Choosing N-representability conditions beyond P, Q and G: three C–H σ bonds of dimethylsilane with its C3–H9, C3–H10 and C3–H11 bonds stretched to 1.70 Å

Dimethylsilane (C₂H₈Si, SMILES C[SiH2]C, with its heavy atoms numbered from the left), with its C3–H9, C3–H10 and C3–H11 bonds stretched from 1.09 to 1.70 Å. We keep 6 electrons in 6 localized RHF/cc-pVDZ orbitals, and freeze the other 28. Filled in the mean field: 1 = σ(C3–H11), 2 = σ(C3–H9), 3 = σ(C3–H10). Empty: 4 = σ*(C3–H11), 5 = σ*(C3–H9), 6 = σ*(C3–H10).

H = Σ h_pq E_pq + ½ Σ (pq|rs)(E_pq E_rs − δ_qr E_ps), where E_pq = a_p†a_q + b_p†b_q, and a and b annihilate up and down electrons. Our bounds are for this finite model, defined by these rounded integrals, with h_pq = h_qp, (pq|rs) = (qp|rs) = (rs|pq) and all others zero. Repulsion integrals under 12 were replaced by their mean field. All energies are in millihartree.
h11 = −2168, h22 = −2166, h33 = −2166, h44 = −1908, h55 = −1910, h66 = −1910, h12 = −67, h13 = −67, h14 = −333, h15 = −30, h16 = −30, h23 = −67, h24 = −30, h25 = −333, h26 = −30, h34 = −30, h35 = −30, h36 = −333, h45 = 6, h46 = 6, h56 = 6
(11|11) = 502, (11|22) = 307, (11|33) = 307, (11|44) = 502, (11|55) = 326, (11|66) = 326, (22|22) = 501, (22|33) = 306, (22|44) = 325, (22|55) = 502, (22|66) = 325, (33|33) = 501, (33|44) = 325, (33|55) = 325, (33|66) = 502, (44|44) = 540, (44|55) = 353, (44|66) = 353, (55|55) = 540, (55|66) = 353, (66|66) = 540
(12|12) = 12, (13|13) = 12, (14|14) = 157, (15|15) = 14, (16|16) = 14, (23|23) = 12, (24|24) = 14, (25|25) = 157, (26|26) = 14, (34|34) = 14, (35|35) = 14, (36|36) = 157, (45|45) = 18, (46|46) = 18, (56|56) = 18
(11|12) = 12, (11|13) = 12, (11|24) = 22, (11|25) = 83, (11|34) = 22, (11|36) = 83, (11|56) = −15, (22|12) = 12, (22|14) = 83, (22|15) = 22, (22|23) = 12, (22|35) = 22, (22|36) = 83, (22|46) = −15, (33|13) = 12, (33|14) = 83, (33|16) = 22, (33|23) = 12, (33|25) = 83, (33|26) = 22, (33|45) = −15, (44|23) = 12, (44|24) = 19, (44|25) = 100, (44|34) = 19, (44|36) = 100, (44|56) = −16, (55|13) = 12, (55|14) = 100, (55|15) = 19, (55|35) = 19, (55|36) = 100, (55|46) = −15, (66|12) = 12, (66|14) = 100, (66|16) = 19, (66|25) = 100, (66|26) = 19, (66|45) = −15
(12|14) = 14, (12|25) = 14, (13|14) = 14, (13|36) = 14, (14|25) = 46, (14|36) = 46, (15|45) = 13, (16|46) = 13, (23|25) = 14, (23|36) = 14, (24|45) = 13, (25|36) = 46, (26|56) = 13, (34|46) = 13, (35|56) = 13

How cheaply can we bound the energy E of the lowest singlet to within 0.2? The variational 2-RDM (two-electron reduced density matrix) lower bound, or bootstrap, is a semidefinite program. Its unknowns are the one- and two-body moments (expectation values), and it minimizes ⟨H⟩ under conditions that the true state meets. The moments that it finds, the minimizer, need not be those of any state. They can be taken real, and averaged over spin rotations. We start with the sum rules ⟨N⟩ = 6, ⟨E_pq N⟩ = 6⟨E_pq⟩ and ⟨S²⟩ = 0, and with ⟨O†O⟩ ≥ 0 for every O that removes two electrons (the P condition), adds two (Q) or moves one (G). At each step we try further conditions, going on to larger ones, up to a limit, if none gains much. We shortlist them by their results, and from that list keep the cheapest that meets the target, or else the cheapest that gains at least three quarters as much as the best.

For orbital 1, say, α1 = a1†a1, β1 = b1†b1, α1′ = 1 − α1, n1 = E11, m1 = 2 − n1, and z1 and d1 project on zero and double occupation. A configuration lists the number of electrons in each orbital. The upper bound comes from a trial state, here the lowest singlet eigenvector, at −7999.861. Its main configurations, with their weights rounded down, are 222000 87.1%, 022200 3.7%, 202020 3.7%, 220002 3.7%, 112110 0.20%, 121101 0.20%. Numbers are computed in floating point unless they are called proved. Proved bounds are rounded outwards. Unproved energies and gains can be off by 1 in their last digit, as we round them so that they add up. Working uses the printed numbers, an expectation value given without working uses the unrounded moments, and a 0 may be a small number rounded.

Step 1. P, Q and G give −8005.448, which leaves a gap of 5.587. We show a few of the moments, rounded, in units of 10⁻⁴. We mostly pick ones that differ a lot from the trial state's, or that a test below depends on.
moment | meaning | trial state | minimizer
z2 | σ(C3–H9) empty | 418 | 463
m2n6 | holes in σ(C3–H9) times electrons in σ*(C3–H10) | 121 | 502
m3n5 | holes in σ(C3–H10) times electrons in σ*(C3–H9) | 121 | 502
n5n6 | electrons in σ*(C3–H9) times electrons in σ*(C3–H10) | 110 | 492
E21n6 | an electron from σ(C3–H11) to σ(C3–H9), times electrons in σ*(C3–H10) | 0 | −285
E51E42 | electrons from σ(C3–H11) to σ*(C3–H9) and from σ(C3–H9) to σ*(C3–H11) | 553 | 828
E62E53 | electrons from σ(C3–H9) to σ*(C3–H10) and from σ(C3–H10) to σ*(C3–H9) | 552 | 814
Against the trial state, the minimizer changes the terms of H that move no electrons by +9.06. Among the others, it saves most on moving two electrons from σ(C3–H9) and σ(C3–H10) to σ*(C3–H9) and σ*(C3–H10) (−2.00), then two electrons from σ(C3–H11) and σ(C3–H9) to σ*(C3–H11) and σ*(C3–H9) (−1.99), then two electrons from σ(C3–H11) and σ(C3–H10) to σ*(C3–H11) and σ*(C3–H10) (−1.99).
With K = n4 + n5 + n6 electrons excited, ⟨K(K − 1)⟩/⟨K⟩ would be 1 for double excitations alone. It is 1.19 in the trial state and 1.95 in the minimizer, whose excitations come in larger bunches.

Erdahl's T1 condition is ⟨O†O + OO†⟩ ≥ 0 for any sum O of products of three annihilators. The three-body terms cancel. T2 is like T1, but for products of a creator followed by two annihilators. The negative eigenvalues of the whole T1 matrix, over spin orbitals, add up to −4482 in those units, with most weight on products of the orbitals 235 (6%), 236 (6%), 124 (6%) and 134 (6%). Those of T2 add up to −20487, led by 2†14 (2%), 3†14 (2%), 2†36 (2%) and 3†25 (2%).

To find the numbered tests, we scan thousands of simple inequalities at the minimizer, and pick a few that it breaks, favouring short ones with a large estimated gain.

(1) This tests the amplitude for moving two electrons from σ(C3–H10) and σ*(C3–H9) to σ(C3–H9) and σ*(C3–H10) with the T2 operators u = b2†a2a6, v = b1†a2a6 and w = b2†a3a5, writing (u,v) for ⟨u†v + vu†⟩.
(u,u) = ⟨α2β2′α6 + α2′β2α6′⟩ = ⟨α2′ − α2′β2′ − α2′α6 + β2′α6⟩ = 487 − 463 − 129 + 122 = 17
(v,v) = ⟨β1′α2α6 + β1α2′α6′⟩ = ⟨α2′ − β1′α2′ + β1′α6 − α2′α6⟩ = 487 − 119 + 121 − 129 = 360
(w,w) = ⟨β2′α3α5 + β2α3′α5′⟩ = ⟨α3′ − β2′α3′ + β2′α5 − α3′α5⟩ = 487 − 120 + 460 − 129 = 698
(u,v) = ⟨b2†b1α2′ − b2†b1α6⟩ = 33 − (−84) = 117
(u,w) = ⟨a2†a6†a5a3⟩ = −119
(v,w) = 0
For O = 5u − v + w, (O,O) = 25(17) + 360 + 698 − 10(117) + 10(−119) − 2(0) = −877, which is impossible. The trial state gives 697.

T2′ extends T2 by letting each of its two squares add its own single annihilators, on any of the same orbitals, to O. Braces limit O to some orbitals. Three sets in braces give the orbitals for each of O's three factors. Doublet or quartet limits O to that spin.
A condition's cost is its number of Lagrange multipliers: one for an equation or inequality, and r(r + 1)/2 for each spin block with r rows, which makes 2034 for P, Q and G. Its least eigenvalue is that of its matrix at the current minimizer, in the moments' units, with a row for each distinct product of operators. Its gain is the rise in the bound when we add it and solve again.
To search for good orbitals for a type of condition, we estimate the gains of many choices, solve with up to three of the most promising, and list the best. Other candidates may just take the orbitals of a numbered test. In all we solve with 15 conditions, and list 7.
condition | cost | least eigenvalue | gain
(1) with any coefficients | 6 | −36 | 0.137
T1 on {2,4}{4,5}{1,4,5} | 101 | −65 | 0.566
T2 on {1,2}†{2,3}{5,6} | 172 | −43 | 0.295
quartet T1 | 210 | −40 | 0.763
T1 on {2,3,5,6} | 220 | −72 | 0.859
doublet T1 on {1,4}{1,3,6}{2,4,6} | 351 | −90 | 1.164
T2′ on {2}†{1,4}{1,2,3,5} | 353 | −67 | 0.311
We keep doublet T1 on {1,4}{1,3,6}{2,4,6}, and the gap falls to 4.423.

Step 2.
moment | meaning | trial state | minimizer
m1m2 | holes in σ(C3–H11) times holes in σ(C3–H9) | 117 | 287
m2n6 | holes in σ(C3–H9) times electrons in σ*(C3–H10) | 121 | 337
n5n6 | electrons in σ*(C3–H9) times electrons in σ*(C3–H10) | 110 | 326
E21² | a pair from σ(C3–H11) to σ(C3–H9) | 64 | 270
E52E63 | electrons from σ(C3–H9) to σ*(C3–H9) and from σ(C3–H10) to σ*(C3–H10) | −961 | −1223
⟨K(K − 1)⟩/⟨K⟩ is 1.46, against 1.19 in the trial state.

The negative eigenvalues of T1 add up to −1864, led by 145 (11%), 236 (10%), 356 (7%) and 256 (7%). Those of T2 add up to −8294, led by 5†36 (4%), 2†14 (4%), 5†14 (3%) and 3†25 (3%).

(2) This tests the amplitude for moving a pair from σ(C3–H11) to σ(C3–H9) with the T2 operators u = b1†a2a5, v = b5†a2a5 and w = b2†a1a5.
(u,u) = ⟨β1′α2α5 + β1α2′α5′⟩ = ⟨α2′ − β1′α2′ + β1′α5 − α2′α5⟩ = 483 − 73 + 77 − 474 = 13
(v,v) = ⟨α2α5β5′ + α2′α5′β5⟩ = ⟨α5 − α2′α5 + α2′β5 − α5β5⟩ = 486 − 474 + 454 − 458 = 8
(w,w) = ⟨α1β2′α5 + α1′β2α5′⟩ = ⟨α1′ − α1′β2′ − α1′α5 + β2′α5⟩ = 483 − 73 − 77 + 454 = 787
(u,v) = ⟨b5†b1α2′ − b5†b1α5⟩ = 16 − 3 = 13
(u,w) = ⟨−a2†b2†b1a1⟩ = −135
(v,w) = ⟨−a1†b5†b2a2⟩ = 23
For O = 6u − 4v + w, (O,O) = 36(13) + 16(8) + 787 − 48(13) + 12(−135) − 8(23) = −1045, which is impossible. The trial state gives 574.

We can ask that a few orbitals have a positive reduced density matrix, with only the electron numbers and spins that the other orbitals can complete. Its higher moments are new unknowns, shared with any other condition on those orbitals. A density matrix has a row for each allowed state. Higher moments are chosen to make the least eigenvalue as large as possible, even where kept conditions share them.
We solve with 25 conditions, and list 11.
condition | cost | least eigenvalue | gain
(2) with any coefficients | 6 | −21 | 0.129
density matrix of {2,3,5} | 105 | −3.3 | 0.343
T2′ on {1,5,6}†{2}{5} | 111 | −8.4 | 0.020
(2) for every choice of orbitals | 120 | – | 0.314
quartet T1 | 210 | −23 | 0.300
T1 on {2,3,5,6} | 220 | −52 | 0.628
quartet T2 on {2,3,4,5}†{2,5,6}{3,5,6} | 300 | −43 | 0.542
quartet T2 on {1,2,3,4,5,6}†{2,5,6}{3,5,6} | 666 | −61 | 1.014
T2′ on {2,5}†{3,5,6}{2,3,5,6} | 819 | −45 | 0.430
density matrix of {1,2,3,5} | 860 | −2.3 | 1.259
T1 on {1,2,3,5,6} | 875 | −67 | 1.514
We keep the density matrix of {1,2,3,5}, and the gap falls to 3.164.

Step 3.
moment | meaning | trial state | minimizer
d5 | σ*(C3–H9) doubly occupied | 424 | 448
m2 | holes in σ(C3–H9) | 897 | 956
n5 | electrons in σ*(C3–H9) | 897 | 958
E52E63 | electrons from σ(C3–H9) to σ*(C3–H9) and from σ(C3–H10) to σ*(C3–H10) | −961 | −1199
E53E65 | electrons from σ(C3–H10) to σ*(C3–H9) and from σ*(C3–H9) to σ*(C3–H10) | 8 | −32

The negative eigenvalues of T1 add up to −981, led by 256 (9%), 145 (9%), 235 (8%) and 236 (8%). Those of T2 add up to −4055, led by 6†14 (4%), 6†25 (3%), 5†36 (3%) and 5†14 (3%).

(3) This tests the amplitude for moving two electrons from σ(C3–H10) and σ*(C3–H9) to σ(C3–H9) and σ*(C3–H10) with the T2 operators u = b5†a5a6, v = b6†a3a6, w = b5†a3a6 and x = b2†a3a5.
(u,u) = ⟨α5β5′α6 + α5′β5α6′⟩ = ⟨β5 − α5β5 + α5α6 − β5α6⟩ = 479 − 448 + 36 − 36 = 31
(v,v) = ⟨α3α6β6′ + α3′α6′β6⟩ = ⟨α6 − α3′α6 + α3′β6 − α6β6⟩ = 472 − 464 + 440 − 444 = 4
(w,w) = ⟨α3β5′α6 + α3′β5α6′⟩ = ⟨α6 + α3′β5 − α3′α6 − β5α6⟩ = 472 + 38 − 464 − 36 = 10
(x,x) = ⟨β2′α3α5 + β2α3′α5′⟩ = ⟨α3′ − β2′α3′ + β2′α5 − α3′α5⟩ = 474 − 39 + 441 − 39 = 837
(u,v) = ⟨−a5†b6†b5a3⟩ = 19
(u,w) = ⟨−a5†a3β5 + a5†a3α6⟩ = −5 + (−1) = −6
(u,x) = ⟨a6†b2†b5a3⟩ = 146
(v,w) = ⟨b6†b5α3′ − b6†b5α6⟩ = 10 − 4 = 6
(v,x) = ⟨−a5†b6†b2a6⟩ = 4
(w,x) = ⟨−a5†b5†b2a6⟩ = −7
For O = 6u − 6v + 2w − x, (O,O) = 36(31) + 36(4) + 4(10) + 837 − 72(19) + 24(−6) − 12(146) − 24(6) + 12(4) − 4(−7) = −1195, which is impossible. The trial state gives 455. Mixing in 1195/1650 ≈ 72% of the trial state would repair it, so alone it can close at most that much of the gap.

We solve with 17 conditions, and list 9.
condition | cost | least eigenvalue | gain
(3) alone | 1 | – | 0.072
quartet T1 | 210 | −14 | 0.069
doublet T1 on {2,5}{1,3,5}{1,2,3,4,6} | 820 | −41 | 0.571
density matrix of {2,3,5,6} | 860 | −1.3 | 0.430
T1 on {1,2,3,4,6} | 875 | −28 | 0.519
T1 on {1,2,3,5,6} | 875 | −43 | 0.507
T2′ on {2,3,5,6}†{3,6}{3,5,6} | 898 | −38 | 0.157
T2 on {2,3,4,5,6}†{5,6}{1,2,3} | 2295 | −32 | 0.547
doublet T1 | 2485 | −55 | 1.332
We keep doublet T1, and the gap falls to 1.832.

Step 4.
moment | meaning | trial state | minimizer
m2 | holes in σ(C3–H9) | 897 | 928
n5 | electrons in σ*(C3–H9) | 897 | 928
n6 | electrons in σ*(C3–H10) | 897 | 928
E41E52 | electrons from σ(C3–H11) to σ*(C3–H11) and from σ(C3–H9) to σ*(C3–H9) | −961 | −1137
E52E63 | electrons from σ(C3–H9) to σ*(C3–H9) and from σ(C3–H10) to σ*(C3–H10) | −961 | −1136
Against the trial state, the minimizer changes the terms of H that move no electrons by +3.45. Among the others, it saves most on moving two electrons from σ(C3–H11) and σ(C3–H9) to σ*(C3–H11) and σ*(C3–H9) (−1.61), then two electrons from σ(C3–H9) and σ(C3–H10) to σ*(C3–H9) and σ*(C3–H10) (−1.61), then two electrons from σ(C3–H11) and σ(C3–H10) to σ*(C3–H11) and σ*(C3–H10) (−1.60).

The negative eigenvalues of T1 add up to −12, led by 145 (14%), 236 (14%), 124 (13%) and 356 (13%). Those of T2 add up to −361, led by 5†25 (9%), 4†14 (9%), 6†36 (9%) and 2†25 (6%).

We solve with 8 conditions, and list 7.
condition | cost | least eigenvalue | gain
quartet T1 | 210 | −1.2 | 0.005
doublet T1 on {2,5}{1,3,5}{1,2,3,4,6} | 820 | 0.13 | 0.000
density matrix of {1,2,3,4} | 860 | −0.06 | 0.035
all of T1 | 2695 | −1.2 | 0.005
T2′ on {2,3,4,5,6}†{5,6}{1,2,3,4} | 5098 | −12 | 0.260
T2 on {1,2,4,5,6}†{1,2,3}{4,5,6} | 5130 | −9.2 | 0.273
T2′ on {1,2,3,4,5,6}†{4,5,6}{1,2,3,5} | 13536 | −20 | 0.753
The last addition has cut the gain of doublet T1 on {2,5}{1,3,5}{1,2,3,4,6} from 0.571 to 0.000. We keep T2′ on {1,2,3,4,5,6}†{4,5,6}{1,2,3,5}, and the gap falls to 1.079.

Step 5.
moment | meaning | trial state | minimizer
m1m3 | holes in σ(C3–H11) times holes in σ(C3–H10) | 117 | 57
m3n4 | holes in σ(C3–H10) times electrons in σ*(C3–H11) | 121 | 63
n4n6 | electrons in σ*(C3–H11) times electrons in σ*(C3–H10) | 111 | 51
E41E63 | electrons from σ(C3–H11) to σ*(C3–H11) and from σ(C3–H10) to σ*(C3–H10) | −961 | −1070
E52E63 | electrons from σ(C3–H9) to σ*(C3–H9) and from σ(C3–H10) to σ*(C3–H10) | −961 | −1036

The negative eigenvalues of T1 add up to −4, led by 146 (13%), 235 (13%), 125 (13%) and 346 (13%). Those of T2 add up to −161, led by 4†14 (13%), 6†36 (13%), 3†36 (7%) and 1†14 (7%).

We solve with 6 conditions, and list 5.
condition | cost | least eigenvalue | gain
quartet T1 | 210 | −0.48 | 0.001
density matrix of {1,2,3,6} | 860 | −0.09 | 0.062
all of T1 | 2695 | −0.48 | 0.001
T2 on {1,2,4,5,6}†{1,2,3}{4,5,6} | 5130 | 0.54 | 0.000
all of T2 | 27531 | −20 | 0.790
We keep all of T2, and the gap falls to 0.289.

We stop here, as the conditions have grown too costly.

These five additions cost 44763, and fall short of the target. Leaving out each addition in turn would lose 0.000, 0.000, 0.008, 0.000 and 0.790. For comparison, P, Q and G would leave 1.866 with all of T1 at a cost of 2695, or 0.297 with all of T2′ at a cost of 30201.

For the conditions that we kept, the Lagrange multipliers write H as a constant plus terms with nonnegative expectation values (a sum-of-squares certificate, too long to print). Rounding them and the trial state, checking in exact arithmetic and rounding the result outwards proves −8000.151 ≤ E ≤ −7999.861.
Evaluating the certificate in the trial state shows where the remaining gap is, rounded so as to add up: 0.002 in P, 0.001 in Q, 0.119 in G, 0.009 in doublet T1 and 0.158 in all of T2. The other conditions have under 0.001 each.